Bose–Bose mixture on the square lattice at filling 3/4 + 1/4

Each site of the infinite square lattice holds any number of bosons a and b, with n = n_a + n_b. A site has 4 neighbours.
H = −Σ_⟨ij⟩ K_ij + Σ u_i, with K_ij = a_i†a_j + b_i†b_j + h.c. and u = 2n_a(n_a − 1) + 2n_b(n_b − 1) + 2n_a n_b.
Bound e, the lowest energy per site at mean density ⟨n_a⟩ = 3/4 and ⟨n_b⟩ = 1/4.

Bounds and percentage ranges are rounded outwards (lower ends down, upper ends up). Gaps and other percentages come from the printed numbers.

Anderson's bound writes H as a sum of overlapping cluster Hamiltonians h, each at least its lowest level. A chemical potential handles the density: replacing u by v = u + 1.3n_a + 2.1n_b shifts e by 1.5. Each h conserves N = Σ n, so small N can be diagonalized (levels at or near the minimum are rounded down, to certified floors). For the tail of large N, h is bounded by a sum of one-site floors, since ±K_ij ≤ n_i + n_j, and minimizing over the composition gives u ≥ (3/2)n² − 2n. Of the coefficients of n_a and n_b, the lower is used for n.
A bond has h = −K₁₂ + ¼(v₁ + v₂). On |a, b⟩, |ab, 0⟩ (symmetrized) it is [0.85, −2; −2, 1.35]. For N = 0…5 the lowest levels, with their (N_a, N_b), are 0, −0.675 (1, 0), −0.9156 (1, 1), −0.907 (2, 1), −0.452 (2, 2), 0.283 (3, 2). For whole n the floor is 0.375n² − 1.175n ≥ 0.7n − 2.25 on each end, so h ≥ 0.7N − 4.5, which is at least −0.3 from N = 6 on. So e ≥ −1.5 + 2 × (−0.9156) ≥ −3.332.

For the star of bonds around a site, let h be 0.58u + 0.64n_a + 1.04n_b at the centre, plus the mean of 0.42u + n_a + 1.2n_b − 2K over its 4 neighbours. For N = 0…8 the lowest levels, with their (N_a, N_b), are 0, −0.574 (1, 0), −0.9 (2, 0), −1.086 (2, 1), −1.202 (3, 1), −1.2042 (4, 1), −1.149 (4, 2), −0.991 (4, 3), −0.775 (5, 3), and none is below −0.463 from there to N = 14. For whole n the floor is 0.87n² − 2.52n ≥ 0.6n − 2.76 on the centre and 0.1575n² − 0.46n ≥ 0.6n − 1.7625 on each of 4 tips, so h ≥ 0.6N − 9.81, which is at least −0.81 from N = 15 on. The stars add up to H with u replaced by u + 1.64n_a + 2.24n_b, so e ≥ −1.79 − 1.2042 ≥ −2.995.

Trial states bound e from above. The best Gutzwiller product of one-site states that was found has probabilities P(0), P(1), … ≈ 0.279, 0.481, 0.204, 0.033, 0.003, <0.001, … with |⟨a⟩| = 0.84 and |⟨b⟩| = 0.49. From its unrounded amplitudes, on-site energy 0.9884 and hopping −3.7523 give e ≤ −2.763. Products of clusters of 2 sites, holding 1/4 of the bonds, give −2.774.

In the table, a cluster's bonds first have equal weights within a class, each with its share of its ends. Then each u, n_a, n_b and bond gets its own weight. The chemical potential is optimized for every entry. Sectors up to the listed N are certified one by one, on symmetric states, which hold the lowest level by Perron–Frobenius. Gaps from the reweighted bounds to −2.774 are relative to T = 3.75, the size of the hopping energy in the cluster product.
clusters | sites | N ≤ | states in the largest sector | e ≥ (equal) | e ≥ (reweighted) | gap | seconds
bonds | 2 | 18 | 50 | −3.328 | −3.328 | 15% | 0.5
pairs of adjacent bonds | 3 | 10 | 225 | −3.158 | −3.152 | 10% | 0.8
4-rings | 4 | 12 | 952 | −3.081 | −3.081 | 8.2% | 1
stars | 5 | 15 | 8579 | −2.998 | −2.995 | 5.9% | 10

Once averaged over the lattice's symmetries, a state has the same ⟨n⟩, ⟨u⟩ and ⟨K⟩ throughout each class, and reweighting exploits that. The optimum of the equally weighted stars has these uncertified averages:
part | averages | its best share of the class's u or K
α: 1 site of degree 4 | ⟨n⟩ = 1.00, ⟨u⟩ = 0.865 | 0.58
β: 4 sites of degree 1 | ⟨n⟩ = 1.00, ⟨u⟩ = 0.791 | 0.42
4 bonds α–β | ⟨K⟩ = 1.91 | 1.00
After reweighting, ⟨u⟩ = 0.833 on sites and ⟨K⟩ = 1.91 on bonds. Leaving the weights of n or of u unoptimized gives −2.996 or −2.998. With all weights free, also making equivalent sites agree on every P(n) up to n = 4 gives −2.994. At the reweighted optimum (−2.995) the 5-site cluster has N = 5, and P(n) ≈ 0.257, 0.512, 0.206, 0.024, 0.001, <0.001, … on a site of degree 4, against 0.277, 0.484, 0.204, 0.033, 0.002, <0.001, … in the cluster product. Thus −2.994 ≤ e ≤ −2.774, and the Gutzwiller bound is too high by 0.29% to 6.2% of T.

With the hopping scaled by s, using reweighted 4-rings:
s | e ≥ | Gutzwiller e ≤
1/4 | −0.387 | −0.212
1/2 | −1.209 | −0.961
3/4 | −2.129 | −1.839
5/4 | −4.049 | −3.711
3/2 | −5.026 | −4.672
2 | −6.995 | −6.617
As e is concave in s, the true hopping energy at s = 1 is at least (−6.995 + 2.774)/1 = −4.221 and at most (−2.774 + 0.387)/0.75 < −3.182.